Casimir bounds for Fe₁₁ as an 11-site fragment of the body-centred cubic lattice

All 11 sites are Fe³⁺ (s = 5/2). H = Σ J Sᵢ·Sⱼ over 16 bonds (model values, cm⁻¹):
J = 60 on 1–6, 2–6, 2–7, 3–6, 4–7, 6–8, 6–10, 7–9, 7–11
J = 40 on 1–5, 3–5, 4–6, 5–8, 5–10, 6–9, 6–11
Bound E₀, the lowest of its 3.6×10⁸ energies, by splitting H into solvable pieces.

Bounds are rounded outwards (lower ones down, upper ones up). Gaps, the slack and its shares come from the printed numbers.

If H is a sum of pieces, E₀ is at least the sum of their lowest eigenvalues. S(A) sums the spins on the sites A, so S(A)² = Σ s(s+1) + 2Σ Sᵢ·Sⱼ. Two such spins of sizes a and b, coupled to c (written a ⊗ b → c), have S(A)·S(B) = [c(c+1) − a(a+1) − b(b+1)]/2. Images are under the 144 symmetries generated by (8 10), (3 8), (1 3), (9 11) and (4 9).

Minimizing each bond, E₀ ≥ −7×40×(5/2)×(5/2 + 1) − 9×60×(5/2)×(5/2 + 1) = −7175. That would need S₆·S(1,2,3,4,8,9,10,11) = −8×8.75 = −70, below its minimum −52.5.

A star is a site with some of its neighbours. A linear program shares the couplings among stars:
  20 S₆·S(1,2,3,4,8,9,10) ≥ −20×(5/2)×(35/2 + 1) = −925; likewise S₆·S(1,2,3,4,8,10,11) and S₆·S(1,2,3,8,9,10,11)
  40 S₅·S(1,3,8,10) ≥ −40×(5/2)×(10 + 1) = −1100
  60 S₇·S(2,4,9,11) ≥ −60×(5/2)×(10 + 1) = −1650
Pairs in several pieces get their full J: 3×20 = 60 on 1–6, 2–6; 2×20 = 40 on 4–6 (and pairs equivalent by symmetry). So E₀ ≥ −3×925 − 1100 − 1650 = −5525. Bicliques such as S(5,6)·S(1,3,8,10) gain nothing.

Any state's mean energy bounds E₀ from above. A collinear state with 5, 6, 7 down satisfies every bond and gives −9×375 − 7×250 = −5125. In a coupled state Sᵢ acts as gᵢS(A) (projection theorem), with g = 1 at first. Joining A to B adds the energy K times the product S(A)·S(B), where K = Σ J gᵢgⱼ over the bonds between them:
  Align S(1,3,8,10) to 10: g = 1/4.
  Align S(2,4,9,11) to 10: g = 1/4.
  S(2,4,9,11) with S₇, 10 ⊗ 5/2 → 15/2: product (63.75 − 110 − 8.75)/2 = −27.5, K = 4×60×(1/4) = 60, energy −1650; g scales by (110 − 27.5)/63.75 = 22/17 and −5/17.
  S(1,3,8,10) with S₅, 10 ⊗ 5/2 → 15/2: product (63.75 − 110 − 8.75)/2 = −27.5, K = 4×40×(1/4) = 40, energy −1100; g scales by (110 − 27.5)/63.75 = 22/17 and −5/17.
  S(1,3,5,8,10) with S(2,4,7,9,11), 15/2 ⊗ 15/2 → 15: product (240 − 63.75 − 63.75)/2 = 56.25, K = 0, energy 0; g scales by 1/2 and 1/2.
  S(1…5,7…11) with S₆, 15 ⊗ 5/2 → 25/2: product (168.75 − 240 − 8.75)/2 = −40, K = 5×60×(11/68) + 3×40×(11/68) = 1155/17, energy −46200/17.
So E₀ ≤ −1650 − 1100 − 46200/17 = −92950/17, with S = 25/2.

method | certified E₀ | relative gap to −5482.50
16 bonds | ≥ −7175.0 | 31%
+ 277 stars | ≥ −5525.0 | 0.78%
+ 22 bicliques | ≥ −5525.0 | 0.78%
+ mixtures of S(A)², S(B)², S(A)·S(B) on pairs, ≤ 6 connected sites, stars or bicliques (<0.1 s) | ≥ −5525.0 | 0.78%
SDP, ⟨O†O⟩ ≥ 0 for O linear in the spins (17 moments, <0.1 s) | ≥ −7175.1 | 31%
SDP, O quadratic (214 moments, 0.1 s) | ≥ −5482.89 | 0.0071%
collinear | ≤ −5125.0 | 6.5%
coupled | ≤ −5467.6 | 0.27%
matrix-product state (44 multiplets kept, S = 25/2, 2 s) | ≤ −5482.50 | 0

Uncertified ⟨Sᵢ·Sⱼ⟩, averaged over images, in the matrix-product state (coupled state in brackets): −6.85 (−6.88) on 1–5, −6.60 (−6.47) on 1–6, −6.56 (−6.47) on 2–6, −6.82 (−6.88) on 2–7, −6.36 (−6.47) on 4–6, −6.87 (−6.88) on 4–7. The last split's slack, −5482.5 + 5525 = 42.5, divides among its pieces by how far their means in that state (from unrounded correlations) exceed their minima:
piece | mean | minimum | share with images
20 S₆·S(1,2,3,4,8,9,10) | −913.3 | −925 | 83%
40 S₅·S(1,3,8,10) | −1096.0 | −1100 | 9%
60 S₇·S(2,4,9,11) | −1646.7 | −1650 | 8%